A particle in a floor plan of seven rectangles

· A B C D
E F G · ·

The columns are 2, 2, 1, 1 and 3 wide, and the rows, from the top, 1 and 2 high. Bound the lowest eigenvalue λ of the continuum −∇² in the lettered region, with ψ = 0 on its walls. Is the five-point finite-difference eigenvalue a bound here?

Bounds are rounded outwards (lower ones down, upper ones up). Gaps and percentages come from the printed bounds.

Enlarging the region lowers λ, so the enclosing 9×3 box gives λ ≥ π²(1/81 + 1/9) ≥ 1.218. Rounding it into a disc of the same area 17 also lowers it (Faber–Krahn), so λ ≥ 2.4048²π/17 ≥ 1.068. Along a wall-to-wall chord of length ℓ, the kinetic energy is at least π²/ℓ² per unit probability. Summed over the axis-parallel chords through a point, 1/ℓ² is 1/49 + 1/9 = 58/441 in A and B; 1/25 + 1/9 = 34/225 in F and G; 1/25 + 1/4 = 29/100 in E; 1/49 + 1 = 50/49 in C and D. So λ ≥ 58π²/441 ≥ 1.298.

The inscribed 3×3 rectangle ABFG gives λ ≤ 2π²/9 ≤ 2.194. A better trial state mixes the normalized ground states of two rectangles, each extended by zero: u₁ on ABFG (3×3, level 2.194) and u₂ on EFG (5×2, level 2.863). Where they overlap, (∫uᵢuⱼ, ∫∇uᵢ·∇uⱼ) is (0.593, 0.886) for u₁u₂. These are rounded to the safe side, and ψ = 5u₁ + 2u₂ has ∫ψ² ≥ 40.86 and ∫|∇ψ|² ≤ 84.022, so λ ≤ 2.057.

Hersch's method gives each shared edge its own number p, and adds p∫ψ² over that edge to the energy on one side and −p∫ψ² on the other, which changes nothing in total. Each rectangle then separates into intervals with these Robin coefficients at their ends (∞ at walls), and λ is at least the lowest rectangle's level. The table gives each interval's two coefficients and its ground state, with rounded constants and coordinates measured within the rectangle, and adds up the exact levels, each rounded down.

rectangle | x ends: ground state | y ends: ground state | level ≥
A | (∞, 0.76): sin(1.09x) | (−0.78, ∞): sin(0.795(1−y)) | 1.187 + 0.631 = 1.818
B | (−0.76, 2.84): sinh(0.215(1−x) + 0.076) | (−0.29, ∞): sin(1.36(1−y)) | −0.047 + 1.851 = 1.804
C | (−2.84, 2.84): exp(−2.84x) | (∞, ∞): sin(πy) | −8.066 + 9.869 = 1.803
D | (−2.84, ∞): sinh(2.84(3−x)) | (∞, ∞): sin(πy) | −8.066 + 9.869 = 1.803
E | (∞, −0.88): sinh(0.815x) | (∞, ∞): sin(πy/2) | −0.665 + 2.467 = 1.802
F | (0.88, 0.67): cos(0.779x − 0.85) | (∞, 0.78): sin(1.09y) | 0.606 + 1.198 = 1.804
G | (−0.67, ∞): sin(0.963(1−x)) | (∞, 0.29): sin(0.936y) | 0.927 + 0.875 = 1.802

Hence λ ≥ 1.802, set by E and G. Subdividing tightens this. Each row below uses the optimal p on its grid for the lower bound, and Rayleigh–Ritz with piecewise biquadratic functions for the upper one. Graded parts grow as 1:3:5:… from both ends.

parts per side | numbers p | functions | lower | upper | gap/upper | time
1 | 7 | 15 | 1.806 | 1.931 | 6.5% | 7 ms
2 equal | 42 | 85 | 1.837 | 1.907 | 3.7% | 10 ms
4 equal | 196 | 393 | 1.865 | 1.899 | 1.8% | 30 ms
8 equal | 840 | 1681 | 1.881 | 1.897 | 0.84% | 0.2 s
8 graded | 840 | 1681 | 1.8878 | 1.8951 | 0.39% | 80 ms
16 graded | 3472 | 6945 | 1.8926 | 1.8948 | 0.12% | 0.4 s

The certificate's 1.802 closes 84% of the gap between the chords' 1.298 and the upper bound 1.8948.

On a box, the five-point Laplacian always underestimates λ. On this region it gives, in floating point:

spacing | inner points | eigenvalue | verdict
1/2 | 45 | 1.8975 | too high
1/3 | 118 | 1.9032 | too high
1/4 | 225 | 1.9031 | too high
1/6 | 541 | 1.9012 | too high
1/8 | 993 | 1.8998 | too high
1/12 | 2305 | 1.8981 | too high
1/16 | 4161 | 1.8971 | too high
1/24 | 9505 | 1.8962 | too high

So it is not a lower bound here.